A sum of squares for the transverse-field Ising model on an infinite chain with bonds up to third neighbours

Each site has a spin ½ with Pauli matrices X, Y, Z, and a string is a product of these. H is the sum of h over all shifts of the site numbers. Enclose the ground-state energy per site, e₀, for
  (a) h = −2Z₁Z₂ − 2Z₁Z₃ − Z₁Z₄ − 5X₁
  (b) h = −Z₁Z₂ − Z₁Z₃ − Z₁Z₄ − 4X₁
  (c) h = −Z₁Z₂ − Z₁Z₃ − Z₁Z₄ − 5X₁

Bounds are rounded outwards (lower ones down, upper ones up). Unless stated otherwise, percentages come from the rounded numbers as printed.

(a) Giving each term its own lowest eigenvalue, e₀ ≥ −10. The aim is to write the energy as a constant plus squares A†A, whose means cannot be negative. H is unchanged by shifts. Average the ground state over them, and write ≃ between operators that then have equal means. In A†A, two strings with real coefficients leave a cross term only if they commute, and a relative factor i reverses that. Take
  A₁ = 4 − Z₁Z₂ − 2Z₁Z₄ − 3X₁ − iZ₁Y₃ + iZ₂Y₃ − Z₁Z₅
    A₁†A₁ = 33 − 10Z₁Z₂ − 16Z₁Z₄ − 24X₁ − 8Z₁Z₅ + 4Z₂Z₄ + 2Z₂Z₅ + 4Z₄Z₅ + 6Y₁Y₃ ≃ 33 − 6Z₁Z₂ − 14Z₁Z₄ − 24X₁ − 8Z₁Z₅ + 4Z₁Z₃ + 6Y₁Y₃
  A₂ = 10Z₁ − 10Z₂ − 5Z₃ + 2Z₄ + 2Z₅ − 4iY₁ + 6iY₂ + 4iY₃
    A₂†A₂ = 301 − 200Z₁Z₂ − 100Z₁Z₃ + 40Z₁Z₄ + 40Z₁Z₅ − 80X₁ + 100Z₂Z₃ − 40Z₂Z₄ − 40Z₂Z₅ − 120X₂ − 20Z₃Z₄ − 20Z₃Z₅ − 40X₃ + 8Z₄Z₅ − 48Y₁Y₂ − 32Y₁Y₃ + 48Y₂Y₃ ≃ 301 − 112Z₁Z₂ − 160Z₁Z₃ + 40Z₁Z₅ − 240X₁ − 32Y₁Y₃
Let W = 5A₁†A₁ + A₂†A₂, and compare it with the energy term by term:
operator | coefficient in W | in 72h
Z₁Z₂ | 5·(−6) − 112 = −142 | −144
Z₁Z₃ | 5·4 − 160 = −140 | −144
Z₁Z₄ | 5·(−14) = −70 | −72
X₁ | 5·(−24) − 240 = −360 | −360
Z₁Z₅ | 5·(−8) + 40 = 0 | 0
Y₁Y₃ | 5·6 − 32 = −2 | 0
1 | 5·33 + 301 = 466 | 0
So 72h ≃ W − 466 − 2Z₁Z₂ − 4Z₁Z₃ − 2Z₁Z₄ + 2Y₁Y₃. As ⟨W⟩ ≥ 0 and no string's mean exceeds 1 in size, e₀ ≥ (−466 − 2 − 4 − 2 − 2)/72 = −119/18 ≥ −6.6112.

For an upper bound, take these blocks side by side (unnormalized, with Z = 1 on ↑), repeated every two sites:
  4|↑⟩ + |↓⟩ on site 1, with ⟨X₁⟩ = 8/17, ⟨Z₁⟩ = 15/17
  4|↑⟩ + |↓⟩ on site 2, with ⟨X₂⟩ = 8/17, ⟨Z₂⟩ = 15/17
A term's mean is the product of its parts' means in the blocks. The terms of h and of its shift by 1 give e₀ ≤ [−2·(15/17)·(15/17) − 2·(15/17)·(15/17) − (15/17)·(15/17) − 5·(8/17) − 2·(15/17)·(15/17) − 2·(15/17)·(15/17) − (15/17)·(15/17) − 5·(8/17)]/2 = −1805/289 ≤ −6.2456.

Hence −6.6112 ≤ e₀ ≤ −6.2456, a gap of 5.9% of the trial energy's depth below the spectrum's mean (at 0). A ring of 12 sites gives −6.277 (uncertified). Of the unrounded lower bound's slack in that ring, in shares rounded to add up, the squares in turn hold 58%, 25%, and the leftover terms 17%.

(b) Term by term, e₀ ≥ −7. Average as before. Take
  A₁ = 4 − Z₁Z₂ − Z₁Z₄ − 3X₁ − Z₁Z₅
    A₁² = 28 − 8Z₁Z₂ − 8Z₁Z₄ − 24X₁ − 8Z₁Z₅ + 2Z₂Z₄ + 2Z₂Z₅ + 2Z₄Z₅ ≃ 28 − 6Z₁Z₂ − 6Z₁Z₄ − 24X₁ − 8Z₁Z₅ + 2Z₁Z₃
  A₂ = 4 − Z₁Z₄ − Z₂Z₄ − Z₄Z₅ − 3X₄
    A₂² = 28 − 8Z₁Z₄ − 8Z₂Z₄ − 8Z₄Z₅ − 24X₄ + 2Z₁Z₂ + 2Z₁Z₅ + 2Z₂Z₅ ≃ 28 − 6Z₁Z₄ − 8Z₁Z₃ − 6Z₁Z₂ − 24X₁ + 2Z₁Z₅
Let W = A₁² + 4A₂²:
operator | in W | in 30h
Z₁Z₂ | −6 + 4·(−6) = −30 | −30
Z₁Z₃ | 2 + 4·(−8) = −30 | −30
Z₁Z₄ | −6 + 4·(−6) = −30 | −30
X₁ | −24 + 4·(−24) = −120 | −120
Z₁Z₅ | −8 + 4·2 = 0 | 0
1 | 28 + 4·28 = 140 | 0
So 30h ≃ W − 140. As ⟨W⟩ ≥ 0, e₀ ≥ −14/3 ≥ −4.6667.

For an upper bound, take the state, repeated every two sites:
  |↑↑⟩ + 2|↑↓⟩ + 2|↓↑⟩ + 5|↓↓⟩ on sites 2 and 5, with ⟨X₂⟩ = ⟨X₅⟩ = 12/17, ⟨Z₂⟩ = ⟨Z₅⟩ = −12/17, ⟨Z₂Z₅⟩ = 9/17
The terms of h and of its shift by 1 give e₀ ≤ [−(−12/17)·(−12/17) − (−12/17)·(−12/17) − (−12/17)·(−12/17) − 4·(12/17) − (−12/17)·(−12/17) − (−12/17)·(−12/17) − 9/17 − 4·(12/17)]/2 = −2505/578 ≤ −4.3339.

Hence −4.6667 ≤ e₀ ≤ −4.3339, a gap of 7.7% of the trial energy's depth below the spectrum's mean (at 0). A ring of 12 sites gives −4.406. The squares hold 24%, 76%.

(c) Term by term, e₀ ≥ −8. Average as before. Take
  A₁ = 5 − Z₁Z₂ − Z₁Z₄ − 4X₁ − Z₁Z₅
    A₁² = 44 − 10Z₁Z₂ − 10Z₁Z₄ − 40X₁ − 10Z₁Z₅ + 2Z₂Z₄ + 2Z₂Z₅ + 2Z₄Z₅ ≃ 44 − 8Z₁Z₂ − 8Z₁Z₄ − 40X₁ − 10Z₁Z₅ + 2Z₁Z₃
  A₂ = 5 − Z₁Z₄ − Z₂Z₄ − Z₄Z₅ − 4X₄
    A₂² = 44 − 10Z₁Z₄ − 10Z₂Z₄ − 10Z₄Z₅ − 40X₄ + 2Z₁Z₂ + 2Z₁Z₅ + 2Z₂Z₅ ≃ 44 − 8Z₁Z₄ − 10Z₁Z₃ − 8Z₁Z₂ − 40X₁ + 2Z₁Z₅
Let W = A₁² + 5A₂²:
operator | in W | in 48h
Z₁Z₂ | −8 + 5·(−8) = −48 | −48
Z₁Z₃ | 2 + 5·(−10) = −48 | −48
Z₁Z₄ | −8 + 5·(−8) = −48 | −48
X₁ | −40 + 5·(−40) = −240 | −240
Z₁Z₅ | −10 + 5·2 = 0 | 0
1 | 44 + 5·44 = 264 | 0
So 48h ≃ W − 264. Thus e₀ ≥ −11/2 = −5.5.

For an upper bound, take the state, repeated every two sites:
  2|↑↑⟩ + 3|↑↓⟩ + 3|↓↑⟩ + 6|↓↓⟩ on sites 1 and 2, with ⟨X₁⟩ = ⟨X₂⟩ = 24/29, ⟨Z₁⟩ = ⟨Z₂⟩ = −16/29, ⟨Z₁Z₂⟩ = 11/29
The terms of h and of its shift by 1 give e₀ ≤ [−11/29 − (−16/29)·(−16/29) − (−16/29)·(−16/29) − 5·(24/29) − (−16/29)·(−16/29) − (−16/29)·(−16/29) − (−16/29)·(−16/29) − 5·(24/29)]/2 = −8559/1682 ≤ −5.0885.

Hence −5.5 ≤ e₀ ≤ −5.0885, a gap of 8.1% of the trial energy's depth below the spectrum's mean (at 0). A ring of 12 sites gives −5.250. The squares hold 22%, 78%.